A one-dimensional mixture of three Bose gases and one Fermi gas with contact repulsion

Spinless particles fill an infinite line, with ħ = 1, total density 1 and pair potentials λc δ(x − x′). We bound the ground-state energy per particle, E, at λ = 0.02, 0.1, 0.5 and 2.

Species | Density | Mass | c with A | c with B | c with C | c with D
A (boson) | 0.3 | 1 | 4 | 2 | 3 | 0
B (boson) | 0.2 | 2 | 2 | 6 | 5 | 1
C (boson) | 0.2 | 1 | 3 | 5 | 6 | 2
D (fermion) | 0.3 | 1.25 | 0 | 1 | 2 | –

Bounds on E and e(γ) are rounded outwards (lower ones down, upper ones up). Gaps come from the printed numbers.

A Lieb–Liniger gas of density n, inverse mass μ and coupling g has the energy density μn³e(γ)/2, with γ = g/(μn). Here e rises from γ at weak coupling to π²/3, and is enclosed from its integral equation, at the unrounded γ. The lowest state of any symmetry is bosonic, so this is a lower bound for any set of species that share μ and g. Split H into such pieces, where the μ's of those that hold a species add to at most its 1/mass, and the g's of those that hold a pair to at most its λc. The pieces' energies add to a lower bound. Like fermions never meet, so their coupling counts as ∞.

λ | Piece | n | μ | g | γ | e(γ) ≥ | Energy
0.02 | ABC | 0.7 | 0.29 | 0.04 | 0.197 | 0.16242 | 0.008078
0.02 | BCD | 0.7 | 0.017 | 0.02 | 1.68 | 0.93373 | 0.002722
0.02 | AC | 0.5 | 0.45 | 0.02 | 0.0889 | 0.078153 | 0.002198
0.02 | BC | 0.4 | 0.16 | 0.04 | 0.625 | 0.44027 | 0.002254
0.02 | A | 0.3 | 0.26 | 0.02 | 0.256 | 0.20554 | 0.000721
0.02 | B | 0.2 | 0.033 | 0.02 | 3.03 | 1.3599 | 0.000180
0.02 | D | 0.3 | 0.783 | ∞ | ∞ | 3.2898 | 0.034775
So E ≥ 0.05092. Unused coupling: CD 0.02.
0.1 | ABC | 0.7 | 0.34 | 0.2 | 0.840 | 0.5583 | 0.03255
0.1 | BCD | 0.7 | 0.071 | 0.1 | 2.01 | 1.054 | 0.01283
0.1 | AC | 0.5 | 0.43 | 0.1 | 0.465 | 0.3443 | 0.00925
0.1 | BC | 0.4 | 0.0876 | 0.1 | 2.85 | 1.312 | 0.00368
0.1 | CD | 0.5 | 0.053 | 0.1 | 3.77 | 1.536 | 0.00509
0.1 | A | 0.3 | 0.23 | 0.1 | 1.45 | 0.8414 | 0.00261
0.1 | B | 0.2 | 0.0014 | 0.2 | 714 | 3.271 | 0.00002
0.1 | D | 0.3 | 0.676 | ∞ | ∞ | 3.289 | 0.03002
So E ≥ 0.0960. Unused coupling: BC 0.1.
0.5 | ABC | 0.7 | 0.36 | 1 | 3.97 | 1.5778 | 0.09741
0.5 | BCD | 0.7 | 0.14 | 0.5 | 5.10 | 1.7855 | 0.04287
0.5 | AC | 0.5 | 0.33 | 0.5 | 3.03 | 1.3599 | 0.02805
0.5 | CD | 0.5 | 0.17 | 0.5 | 5.88 | 1.9024 | 0.02021
0.5 | A | 0.3 | 0.31 | 0.5 | 5.38 | 1.8287 | 0.00765
0.5 | D | 0.3 | 0.49 | ∞ | ∞ | 3.2898 | 0.02176
So E ≥ 0.217. Unused coupling: BB 1.5, BC 1, CC 0.5.
2 | ABC | 0.7 | 0.34 | 4 | 16.8 | 2.635 | 0.1536
2 | BCD | 0.7 | 0.157 | 2 | 18.2 | 2.677 | 0.0721
2 | AC | 0.5 | 0.29 | 2 | 13.8 | 2.522 | 0.0457
2 | CD | 0.5 | 0.211 | 2 | 19.0 | 2.697 | 0.0356
2 | A | 0.3 | 0.37 | 2 | 18.0 | 2.672 | 0.0133
2 | B | 0.2 | 0.003 | 6 | 10000 | 3.288 | 0.00004
2 | C | 0.2 | 0.002 | 2 | 5000 | 3.287 | 0.00003
2 | D | 0.3 | 0.432 | ∞ | ∞ | 3.289 | 0.0192
So E ≥ 0.339. Unused coupling: BC 4.

From above, a group of species shares one Lieb–Liniger wavefunction, with μ averaged over its particles and g over its pairs. Groups that overlap are independent, and add the mean field λc n n′ for each two of their species. Separate domains divide the line; n is then the density inside one, and its energy is weighted by its share.

λ | Group | Domain (share) | n | μ | g | γ | e(γ) ≤ | Energy
0.02 | A | 1 (1) | 0.3 | 1 | 0.08 | 0.267 | 0.21282 | 0.002873
0.02 | BC | 1 (1) | 0.4 | 0.75 | 0.11 | 0.367 | 0.28109 | 0.006746
0.02 | D | 1 (1) | 0.3 | 0.8 | ∞ | ∞ | 3.2899 | 0.035531
Mean field adds 0.009600, so E ≤ 0.05475.
0.1 | A | 1 (1) | 0.3 | 1 | 0.4 | 1.33 | 0.7925 | 0.01070
0.1 | BC | 1 (1) | 0.4 | 0.75 | 0.55 | 1.83 | 0.9911 | 0.02379
0.1 | D | 1 (1) | 0.3 | 0.8 | ∞ | ∞ | 3.290 | 0.03553
Mean field adds 0.04800, so E ≤ 0.1181.
0.5 | AB | 1 (0.73) | 50/73 | 0.8 | 1.68 | 3.07 | 1.370 | 0.1285
0.5 | D | 1 (0.73) | 30/73 | 0.8 | ∞ | ∞ | 3.290 | 0.0667
0.5 | C | 2 (0.27) | 20/27 | 1 | 3 | 4.05 | 1.595 | 0.0875
Mean field adds 0.0411, so E ≤ 0.324.
2 | A | 1 (0.51) | 10/17 | 1 | 8 | 13.6 | 2.514 | 0.1305
2 | D | 1 (0.51) | 10/17 | 0.8 | ∞ | ∞ | 3.290 | 0.1366
2 | B | 2 (0.22) | 10/11 | 0.5 | 12 | 26.4 | 2.846 | 0.1176
2 | C | 3 (0.27) | 20/27 | 1 | 12 | 16.2 | 2.616 | 0.1435
So E ≤ 0.529.

Method | λ = 0.02 | λ = 0.1 | λ = 0.5 | λ = 2
E ≥, pieces of one species (0.04 s per λ) | 0.04157 | 0.0554 | 0.078 | 0.092
E ≥, pieces of up to two species (0.09 s) | 0.04830 | 0.0836 | 0.173 | 0.263
E ≥, pieces of up to three species (0.1 s) | 0.05092 | 0.0960 | 0.217 | 0.339
E ≥, pieces of up to four species (0.1 s) | 0.05092 | 0.0960 | 0.217 | 0.339
E ≤, all independent | 0.05518 | 0.1235 | 0.419 | 1.453
E ≤, one group | 1.38175 | 1.3818 | 1.382 | 1.382
E ≤, all apart | 0.14689 | 0.3238 | 0.703 | 1.080
E ≤, best grouping | 0.05475 | 0.1181 | 0.324 | 0.529
best gap/upper bound | 7.0% | 19% | 33% | 36%